Bosons with pair hopping on the Union Jack lattice at filling 1

Each site of the infinite Union Jack lattice (a square lattice of A sites, with a B site in every square joined to its corners) holds any number of bosons, n = b†b. An A site (1/2 of all) has 4 square bonds and 4 diagonal bonds, and a B site has 4 diagonal bonds.
H = −Σ_square K_ij − ½ Σ_diagonal K_ij + Σ u_i, with K_ij = b_i†b_j + (1/8)b_i†²b_j² + h.c. and u = (5/2)n(n − 1).
Bound e, the lowest energy per site at mean density ⟨n⟩ = 1.

Bounds and percentage ranges are rounded outwards (lower ends down, upper ends up). Gaps and other percentages come from the printed numbers.

Anderson's bound writes H as a sum of overlapping cluster Hamiltonians h, each at least its lowest level. A chemical potential handles the density: replacing u by v = u + 1.7n shifts e by 1.7. Each h conserves N = Σ n, so small N can be diagonalized (levels at or near the minimum are rounded down, to certified floors). For the tail of large N, h is bounded by a sum of one-site floors, since K_ij ≤ κ_i + κ_j with κ = (7/8)n + (1/8)n².
A square bond has h = −K₁₂ + (1/6)(v₁ + v₂). On |1, 1⟩, |2, 0⟩ (symmetrized) it is [17/30, −2; −2, 1.15]. For N = 0…4 the lowest levels are 0, −0.717, −1.163, −1.3204, −1.188. For whole n the floor is (7/24)n² − (121/120)n ≥ 0.44n − 1.73 on each end, so h ≥ 0.44N − 3.46, which is at least −1.26 from N = 5 on.
A diagonal bond, from A to B, has h = −½K₁₂ + (1/12)v₁ + ¼v₂. On |0, 2⟩, |1, 1⟩, |2, 0⟩ it is [2.1, −½√2, −1/8; −½√2, 17/30, −½√2; −1/8, −½√2, 0.7]. For N = 0…4 the lowest levels are 0, −0.236, −0.2409, 0.017, 0.541. For whole n the floor is (7/48)n² − (121/240)n ≥ 0.6n − 25/12 on A and 0.5625n² − 0.6375n ≥ 0.6n − 0.675 on B, so h ≥ 0.6N − 331/120, which is at least 0.2416 from N = 5 on.
So e ≥ −1.7 − 1.3204 + 2 × (−0.2409) ≥ −3.503.

For the star of bonds around an A site, let h be 0.66u + 0.52n at the centre, plus the mean of 0.34u + 0.5n − 2K over its 4 square neighbours, plus the mean of u + 1.02n − 2K over its 4 diagonal neighbours. For N = 0…13 the lowest levels are 0, −1.071, −1.797, −2.367, −2.828, −3.198, −3.488, −3.703, −3.846, −3.918, −3.9198, −3.852, −3.715, −3.508, and none is below −3.232 from there to N = 22. For whole n the floor is 1.15n² − 4.63n ≥ 0.6n − 5.86 on the centre, 0.15n² − 0.525n ≥ 0.6n − 2.1 on each of 4 tips and 0.5625n² − 0.8075n ≥ 0.6n − 0.845 on each of 4 tips, so h ≥ 0.6N − 17.64, which is at least −3.84 from N = 23 on. The stars add up to H with u replaced by u + 1.02n, so e ≥ −1.02 + 1/2 × (−3.9198) ≥ −2.980.

Trial states bound e from above. The best Gutzwiller product of one-site states that was found has probabilities P(0), P(1), … ≈ 0.180, 0.435, 0.286, 0.083, 0.014, 0.002, <0.001, … with |⟨b⟩| = 1.13 on A, and 0.423, 0.483, 0.087, 0.007, <0.001, … with |⟨b⟩| = 0.79 on B. From its unrounded amplitudes, on-site energy 1.8704 and hopping −4.709 give e ≤ −2.838. Products of clusters of 2 and 1 sites, holding 1/4 of the square bonds, give −2.842. Those of 3 and 1 sites, holding 1/4 of the square bonds and 1/4 of the diagonal bonds, give −2.845. Those of 4 sites, holding 1/4 of the square bonds and 1/2 of the diagonal bonds, give −2.848.

In the table, a cluster's bonds first have equal weights within a class, each with its share of its ends. Then each u, n and bond gets its own weight. The chemical potential is optimized for every entry. Sectors up to the listed N (lower for a row's smaller clusters) are certified one by one, on symmetric states, which hold the lowest level by Perron–Frobenius. An asterisk means that the tail's floor is reached, so a higher N could do better. Gaps from the reweighted bounds to −2.848 are relative to T = 4.70, the size of the hopping energy in the cluster product.
clusters | sites | N ≤ | states in the largest sector | e ≥ (equal) | e ≥ (reweighted) | gap | seconds
bonds | 2, 2 | 24 | 25 | −3.500 | −3.386* | 11% | 0.3
triangles | 3 | 8 | 25 | −3.222 | −3.222 | 8.0% | 0.08
two triangles on one bond | 4, 4 | 10 | 161 | −3.153 | −3.116 | 5.7% | 0.5
stars | 9, 5 | 27 | 151832 | −3.040 | −2.980* | 2.8% | 130

For the stars, leaving the weights of n, of u or of the bonds unoptimized gives −3.007, −3.010 or −3.010. With all weights free, also making equivalent sites agree on every P(n) up to n = 4 adds nothing visible. Thus −2.980 ≤ e ≤ −2.848, and the Gutzwiller bound is too high by 0.21% to 3.1% of T.

With the hopping scaled by s, using reweighted two triangles on one bond:
s | e ≥ | Gutzwiller e ≤ | its largest |⟨b⟩|
1/4 | −0.226 | −0.062 | 0.70
1/2 | −0.953 | −0.732 | 0.97
3/4 | −1.965 | −1.711 | 1.07
5/4 | −4.343 | −4.051 | 1.16
As e is concave in s, the true hopping energy at s = 1 is at least (−4.343 + 2.848)/0.25 = −5.98 and at most (−2.848 + 0.953)/0.5 = −3.79.